Frustration among 13 commuting Pauli strings on six qubits

Each site has a spin ½ with Pauli matrices X, Y, Z, and a string is a product of these. Using the relations among its commuting terms, find the lowest eigenvalue E₀ of
  (a) H = −Z₁Z₂X₃ − X₁X₂X₄ + X₁Z₃X₆ − 2X₂Z₃X₅ − Z₂Z₄Z₅ − 2X₃Z₅Z₆ − X₄X₅X₆ − Y₁Z₂Y₃X₆ − 2X₁X₂X₅X₆ − Y₁Z₃Z₄Y₆ + Z₂X₃Z₄Z₆ + 2Y₂Y₃Y₄Y₆ − 2X₂Y₃Y₅Z₆
  (b) H = −2Z₁X₂Z₃ + 2X₁Z₂X₄ − 2X₁X₃X₆ − 2Z₁Z₄Z₆ − Z₂X₃Z₅ + Z₃Y₅Z₆ + X₄Z₅X₆ − 2Y₁Y₂Z₃X₄ + X₁Y₂Y₄Y₅ − 2Y₁Y₂X₅Y₆ + Y₁Y₃Y₄X₅ − Z₁Y₄Z₅Y₆ − Z₃X₄X₅Y₆
  (c) H = −X₁X₂Z₃ + Z₁Z₂X₄ + Z₁X₃Y₆ − X₁Z₄Z₆ − X₂Z₄X₅ + Z₃X₅Z₆ − X₄Z₅Y₆ − Z₁Y₂Y₄X₅ + Y₁Y₂Y₅X₆ − Z₁X₃X₄Z₅ − Y₂Y₃Y₄X₆ − X₂Y₄Y₅Y₆ − Z₃X₄Y₅X₆
  (d) H = −Z₁Z₂X₃ − X₁X₂X₄ + X₁Z₃Z₆ − 2X₂Z₃Z₅ + 2X₃Y₅X₆ − 2X₄Z₅Z₆ − 2Z₁X₃Z₄Y₅ − 2X₁Z₃X₄Z₅ − 2Y₁Y₃Y₄X₅ − X₁Y₃Y₅Y₆ − Y₂Z₃Z₄X₅ + Z₂X₃Z₄X₆ − X₃X₄X₅Y₆

(a) Give each string the sign that H favours: g₁ = Z₁Z₂X₃, g₂ = X₁X₂X₄, g₃ = −X₁Z₃X₆, g₄ = X₂Z₃X₅, g₅ = Z₂Z₄Z₅, g₆ = X₃Z₅Z₆, g₇ = X₄X₅X₆, g₈ = Y₁Z₂Y₃X₆, g₉ = X₁X₂X₅X₆, g₁₀ = Y₁Z₃Z₄Y₆, g₁₁ = −Z₂X₃Z₄Z₆, g₁₂ = −Y₂Y₃Y₄Y₆, g₁₃ = X₂Y₃Y₅Z₆. With the projectors uₖ = (1 − gₖ)/2,
  H = −18 + 2u₁ + 2u₂ + 2u₃ + 4u₄ + 2u₅ + 4u₆ + 2u₇ + 2u₈ + 4u₉ + 2u₁₀ + 2u₁₁ + 4u₁₂ + 4u₁₃.

Where a product is −1, at least one factor is −1. Among the frustrated products are
  g₃g₄g₉ = (−X₁X₂X₅X₆)(X₁X₂X₅X₆) = −1, so u₃ + u₄ + u₉ ≥ 1
  g₅g₆g₁₁ = (Z₂X₃Z₄Z₆)(−Z₂X₃Z₄Z₆) = −1, so u₅ + u₆ + u₁₁ ≥ 1
  g₁g₂g₁₀g₁₂ = (−Y₁Y₂X₃X₄)(Y₁Z₃Z₄Y₆)(−Y₂Y₃Y₄Y₆) = (Y₂Y₃Y₄Y₆)(−Y₂Y₃Y₄Y₆) = −1, so u₁ + u₂ + u₁₀ + u₁₂ ≥ 1
With weights 2, 2 and 2 they add up to 2u₁ + 2u₂ + 2u₃ + 2u₄ + 2u₅ + 2u₆ + 2u₉ + 2u₁₀ + 2u₁₁ + 2u₁₂ ≥ 6. No coefficient exceeds H's, so E₀ ≥ −18 + 6 = −12.

The strings g₁, g₂, g₃, g₄, g₅ and g₆ are independent, so some state has g₁ = g₂ = g₄ = g₅ = g₆ = 1, g₃ = −1. In it
  g₇ = −g₂g₃g₄ = 1
  g₈ = −g₁g₃ = 1
  g₉ = −g₃g₄ = 1
  g₁₀ = g₁g₃g₅g₆ = −1
  g₁₁ = −g₅g₆ = −1
  g₁₂ = −g₂g₃g₅g₆ = 1
  g₁₃ = g₄g₆ = 1
It pays for g₃, g₁₀ and g₁₁, and has energy −18 + 2 + 2 + 2 = −12. The bounds meet, so E₀ = −12.

(b) Let g₁ = Z₁X₂Z₃, g₂ = −X₁Z₂X₄, g₃ = X₁X₃X₆, g₄ = Z₁Z₄Z₆, g₅ = Z₂X₃Z₅, g₆ = −Z₃Y₅Z₆, g₇ = −X₄Z₅X₆, g₈ = Y₁Y₂Z₃X₄, g₉ = −X₁Y₂Y₄Y₅, g₁₀ = Y₁Y₂X₅Y₆, g₁₁ = −Y₁Y₃Y₄X₅, g₁₂ = Z₁Y₄Z₅Y₆, g₁₃ = Z₃X₄X₅Y₆. Then
  H = −19 + 4u₁ + 4u₂ + 4u₃ + 4u₄ + 2u₅ + 2u₆ + 2u₇ + 4u₈ + 2u₉ + 4u₁₀ + 2u₁₁ + 2u₁₂ + 2u₁₃.

Among the frustrated products are
  g₁g₂g₈ = (−Y₁Y₂Z₃X₄)(Y₁Y₂Z₃X₄) = −1, so u₁ + u₂ + u₈ ≥ 1
  g₆g₇g₁₃ = (−Z₃X₄X₅Y₆)(Z₃X₄X₅Y₆) = −1, so u₆ + u₇ + u₁₃ ≥ 1
  g₉g₁₀g₁₂ = (−Z₁Y₄Z₅Y₆)(Z₁Y₄Z₅Y₆) = −1, so u₉ + u₁₀ + u₁₂ ≥ 1
With weights 4, 2 and 2 they add up to 4u₁ + 4u₂ + 2u₆ + 2u₇ + 4u₈ + 2u₉ + 2u₁₀ + 2u₁₂ + 2u₁₃ ≥ 8, so E₀ ≥ −19 + 8 = −11.

The strings g₁, g₂, g₃, g₄, g₅ and g₆ are independent, so some state has g₁ = g₃ = g₄ = g₅ = g₆ = 1, g₂ = −1. In it
  g₇ = g₂g₃g₅ = −1
  g₈ = −g₁g₂ = 1
  g₉ = −g₁g₂g₄g₆ = 1
  g₁₀ = g₁g₃g₅g₆ = 1
  g₁₁ = −g₂g₄g₅g₆ = 1
  g₁₂ = g₂g₃g₄g₅ = −1
  g₁₃ = −g₂g₃g₅g₆ = 1
It pays for g₂, g₇ and g₁₂, and has energy −19 + 4 + 2 + 2 = −11. The bounds meet, so E₀ = −11.

(c) Let g₁ = X₁X₂Z₃, g₂ = −Z₁Z₂X₄, g₃ = −Z₁X₃Y₆, g₄ = X₁Z₄Z₆, g₅ = X₂Z₄X₅, g₆ = −Z₃X₅Z₆, g₇ = X₄Z₅Y₆, g₈ = Z₁Y₂Y₄X₅, g₉ = −Y₁Y₂Y₅X₆, g₁₀ = Z₁X₃X₄Z₅, g₁₁ = Y₂Y₃Y₄X₆, g₁₂ = X₂Y₄Y₅Y₆, g₁₃ = Z₃X₄Y₅X₆. Then
  H = −13 + 2u₁ + 2u₂ + 2u₃ + 2u₄ + 2u₅ + 2u₆ + 2u₇ + 2u₈ + 2u₉ + 2u₁₀ + 2u₁₁ + 2u₁₂ + 2u₁₃.

Among the frustrated products are
  g₂g₅g₈ = (−Z₁Y₂Y₄X₅)(Z₁Y₂Y₄X₅) = −1, so u₂ + u₅ + u₈ ≥ 1
  g₃g₇g₁₀ = (−Z₁X₃X₄Z₅)(Z₁X₃X₄Z₅) = −1, so u₃ + u₇ + u₁₀ ≥ 1
  g₁g₄g₁₂g₁₃ = (X₂Z₃Z₄Z₆)(X₂Y₄Y₅Y₆)(Z₃X₄Y₅X₆) = (−Z₃X₄Y₅X₆)(Z₃X₄Y₅X₆) = −1, so u₁ + u₄ + u₁₂ + u₁₃ ≥ 1
With weights 2, 2 and 2 they add up to 2u₁ + 2u₂ + 2u₃ + 2u₄ + 2u₅ + 2u₇ + 2u₈ + 2u₁₀ + 2u₁₂ + 2u₁₃ ≥ 6, so E₀ ≥ −13 + 6 = −7.

The strings g₁, g₂, g₃, g₄, g₅ and g₇ are independent, so some state has g₁ = g₂ = g₃ = g₄ = 1, g₅ = g₇ = −1. In it
  g₆ = −g₁g₄g₅ = 1
  g₈ = −g₂g₅ = 1
  g₉ = g₂g₄g₅g₇ = 1
  g₁₀ = −g₃g₇ = 1
  g₁₁ = g₁g₂g₃g₄ = 1
  g₁₂ = g₅g₇ = 1
  g₁₃ = −g₁g₄g₅g₇ = −1
It pays for g₅, g₇ and g₁₃, and has energy −13 + 2 + 2 + 2 = −7. The bounds meet, so E₀ = −7.

(d) Let g₁ = Z₁Z₂X₃, g₂ = X₁X₂X₄, g₃ = −X₁Z₃Z₆, g₄ = X₂Z₃Z₅, g₅ = −X₃Y₅X₆, g₆ = X₄Z₅Z₆, g₇ = Z₁X₃Z₄Y₅, g₈ = X₁Z₃X₄Z₅, g₉ = Y₁Y₃Y₄X₅, g₁₀ = X₁Y₃Y₅Y₆, g₁₁ = Y₂Z₃Z₄X₅, g₁₂ = −Z₂X₃Z₄X₆, g₁₃ = X₃X₄X₅Y₆. Then
  H = −19 + 2u₁ + 2u₂ + 2u₃ + 4u₄ + 4u₅ + 4u₆ + 4u₇ + 4u₈ + 4u₉ + 2u₁₀ + 2u₁₁ + 2u₁₂ + 2u₁₃.

Among the frustrated products are
  g₅g₆g₁₃ = (−X₃X₄X₅Y₆)(X₃X₄X₅Y₆) = −1, so u₅ + u₆ + u₁₃ ≥ 1
  g₇g₈g₉ = (−Y₁Y₃Y₄X₅)(Y₁Y₃Y₄X₅) = −1, so u₇ + u₈ + u₉ ≥ 1
  g₂g₃g₄g₆ = (−X₂Z₃X₄Z₆)(X₂Z₃Z₅)(X₄Z₅Z₆) = (−X₄Z₅Z₆)(X₄Z₅Z₆) = −1, so u₂ + u₃ + u₄ + u₆ ≥ 1
  g₄g₅g₁₁g₁₂ = (−X₂Y₃X₅X₆)(Y₂Z₃Z₄X₅)(−Z₂X₃Z₄X₆) = (Z₂X₃Z₄X₆)(−Z₂X₃Z₄X₆) = −1, so u₄ + u₅ + u₁₁ + u₁₂ ≥ 1
With weights 2, 4, 2 and 2 they add up to 2u₂ + 2u₃ + 4u₄ + 4u₅ + 4u₆ + 4u₇ + 4u₈ + 4u₉ + 2u₁₁ + 2u₁₂ + 2u₁₃ ≥ 10, so E₀ ≥ −19 + 10 = −9.

The strings g₁, g₂, g₃, g₄, g₅ and g₇ are independent, so some state has g₁ = g₂ = g₄ = g₅ = g₇ = 1, g₃ = −1. In it
  g₆ = −g₂g₃g₄ = 1
  g₈ = g₂g₄ = 1
  g₉ = −g₂g₄g₇ = −1
  g₁₀ = −g₃g₅ = 1
  g₁₁ = −g₁g₄g₇ = −1
  g₁₂ = g₁g₅g₇ = 1
  g₁₃ = g₂g₃g₄g₅ = −1
It pays for g₃, g₉, g₁₁ and g₁₃, and has energy −19 + 2 + 4 + 2 + 2 = −9. The bounds meet, so E₀ = −9.